Bounds on the spin states of a ligand-centred triangle of three spin-1 ions, with a hole

The cluster has eight orbitals and nine electrons, with model parameters in eV:
- ions A, B and C: orbitals d₁ and d₂ at ε = −9; U = 8, J = 1
- ligand L: orbitals x and y at ε = 0; no interaction
Each atom has Σ εᵢnᵢ + U Σ nᵢ↑nᵢ↓, plus Kanamori's (U − 5J/2)nᵢnⱼ − 2J Sᵢ·Sⱼ + J(c†ᵢ↑c†ᵢ↓cⱼ↓cⱼ↑ + h.c.) for each pair of its orbitals. The hopping −t Σσ (c†ᵢσ cⱼσ + h.c.) has t = 1 for A(d₁)–L(x); t = −0.5 for B(d₁)–L(x) and C(d₁)–L(x); t = 0.87 for B(d₁)–L(y); t = −0.87 for C(d₁)–L(y).

E(S) is this finite model's lowest energy with total spin S, measured from −39 eV, the rounded minimum without hopping. Which spin is lowest, and how much of the Hilbert space does a proof need?

Bounds are rounded outwards (lower ones down, upper ones up, after a tiny safety margin that can shift even round values). Unless stated otherwise, differences and percentages come from the printed numbers.

Write n(s) for an atom with n electrons and spin s. The atomic multiplets used below are
- A, B and C: 1(1/2) at −9; 2(1) at −13; 2(0) at −11; 3(1/2) at −8
- L: 0 for any filling

Sort the states of spin S into classes by the multiplet on each atom, merging classes that differ by a symmetry of the bond pattern. If a state's parts have lengths xₖ, then ⟨H⟩ ≥ Σ fₖxₖ² − 2Σ τₖₗxₖxₗ, where fₖ is class k's atomic energy and τₖₗ, for l < k, is the norm of the hopping between two classes. So this comparison matrix's lowest eigenvalue bounds E(S) from below. H also conserves the parity of the electron count in each of {A(d₁), B(d₁), C(d₁), L(x), L(y)}, A(d₂), B(d₂) and C(d₂), so each parity sector can have its own matrix, and E(S) is at least the least of their bounds. Numerically a lowest state lies in (even, odd, odd, odd) for S = 1/2 and 7/2. There the matrix has 21 classes for S = 1/2 and two classes for S = 7/2, of which the table lists the main ones.

class | A B C L | f | τ to earlier rows, S = 1/2 | τ to earlier rows, S = 7/2 | x² at the bound, S = 1/2 | true weight
1 | 2(1) 2(1) 2(1) 3(1/2) | 0 | – | – | 0.655 | 0.769
2 | 2(1) 2(1) 2(0) 3(1/2) | 2 | – | no such state | 0.070 | 0.020
3 | 2(1) 2(0) 2(0) 3(1/2) | 4 | – | no such state | 0.002 | 0.00003
4 | 2(1) 2(1) 1(1/2) 4(0) | 4 | 1.50 to 1, 0.710 to 2 | no such state | 0.087 | 0.087
5 | 3(1/2) 2(1) 2(1) 2(0) | 5 | 1.53 to 1, 0.710 to 2 | no such state | 0.073 | 0.065
6 | 3(1/2) 2(1) 2(1) 2(1) | 5 | 1.23 to 1, 0.869 to 2 | 1.23 to 1 | 0.064 | 0.044
7 | 2(1) 2(0) 1(1/2) 4(0) | 6 | 1.33 to 2, 0.870 to 3 | no such state | 0.006 | 0.0003
8 | 3(1/2) 2(1) 2(0) 2(0) | 7 | 1.36 to 2, 0.939 to 3 | no such state | 0.007 | 0.0006
9 | 3(1/2) 2(1) 2(0) 2(1) | 7 | 1.11 to 2, 1.07 to 3 | no such state | 0.005 | 0.001
10 | 3(1/2) 2(1) 1(1/2) 3(1/2) | 9 | 1.42 to 4, 1.23 to 5, 1.59 to 6, 1.00 to 7, 1.00 to 8, 0.710 to 9 | no such state | 0.019 | 0.008
11 | 3(1/2) 3(1/2) 2(1) 1(1/2) | 10 | 1.50 to 5, 1.83 to 6, 1.16 to 8, 0.870 to 9 | no such state | 0.009 | 0.005
12 | 3(1/2) 2(0) 1(1/2) 3(1/2) | 11 | 1.00 to 7, 1.00 to 8, 1.23 to 9 | no such state | 0.0008 | 0.00003
13 | 3(1/2) 3(1/2) 1(1/2) 2(0) | 14 | 1.51 to 10, 1.23 to 11, 0.870 to 12 | no such state | 0.0006 | 0.0002
14 | 3(1/2) 3(1/2) 1(1/2) 2(1) | 14 | 1.23 to 10, 1.00 to 11, 1.23 to 12 | no such state | 0.0004 | 0.00002
the rest | … | … | … | … | 0.001 | 0.0002

With their entries unrounded, the whole matrices' lowest eigenvalues are at least −1.4418 and −0.2864. Next, keep all states below a cut in f. Alone they give an upper bound. Keeping their coupling to the rest, whose own block is replaced by floors from its comparison matrix, gives a lower bound. For S = 1/2 the cuts keep 8, 32, 140, 690 and 1650 of 2352 states. The last row is a verified diagonalization, and the others took 56 s in all.

method | E(1/2) | E(3/2) | E(5/2) | E(7/2)
classes by charge alone | ≥ −1.6939 | ≥ −1.5987 | ≥ −1.2754 | ≥ −0.2864
classes by multiplet | ≥ −1.6141 | ≥ −1.6617 | ≥ −1.4372 | ≥ −0.2864
classes by multiplet and parity | ≥ −1.4418 | ≥ −1.4865 | ≥ −1.3375 | ≥ −0.2864
cut at 1 eV | [−1.442, 0.001] | [−1.487, 0.001] | [−1.338, 0.001] | [−0.287, 0.001]
cut at 3 eV | [−1.442, 0.001] | [−1.487, 0.001] | [−1.338, 0.001] | [−0.287, 0.001]
cut at 6 eV | [−1.442, −1.109] | [−1.391, −1.109] | [−1.149, −1.031] | [−0.2864, −0.2863]
cut at 10 eV | [−1.2560, −1.1807] | [−1.2353, −1.1776] | [−1.1207, −1.0871] | [−0.2864, −0.2863]
cut at 16 eV | [−1.2351, −1.2350] | [−1.2284, −1.2283] | [−1.1203, −1.1202] | [−0.2864, −0.2863]
all states | [−1.23509, −1.23508] | [−1.22839, −1.22838] | [−1.12021, −1.12020] | [−0.28636, −0.28635]

For S = 1/2 the multiplet bound in the sector shown misses the last row's upper end by 0.20672 eV, or 17% of |E(1/2)|, which measures the gain from hopping. Making the true state's couplings between classes all negative accounts for <0.1% of the unrounded slack; that part is interference around loops of classes. Finer classes needn't help: for S = 3/2 and 5/2, splitting the charge classes by multiplet lowers the bound. The ground state is a doublet, and the quartet is 6.69 to 6.71 meV higher. Given its upper bound, the rows down to the cut at 16 eV already exclude the other spins shown. Comparing the bounds by multiplet and parity with each other would wrongly favour S = 3/2.

With every hopping scaled, the bound by multiplet and parity and a numerical eigenvector give these brackets.

factor | E(1/2) | E(3/2) | E(5/2) | E(7/2) | width/|E(1/2)|
0.25 | [−0.0841, −0.0821] | [−0.0866, −0.0820] | [−0.0844, −0.0751] | [−0.01886, −0.01885] | 2.4%
0.5 | [−0.342, −0.324] | [−0.352, −0.324] | [−0.340, −0.296] | [−0.07458, −0.07457] | 5.6%
1.5 | [−3.356, −2.581] | [−3.436, −2.556] | [−2.819, −2.306] | [−0.60742, −0.60741] | 30%
2 | [−6.293, −4.231] | [−6.020, −4.181] | [−4.573, −3.710] | [−1.00788, −1.00787] | 49%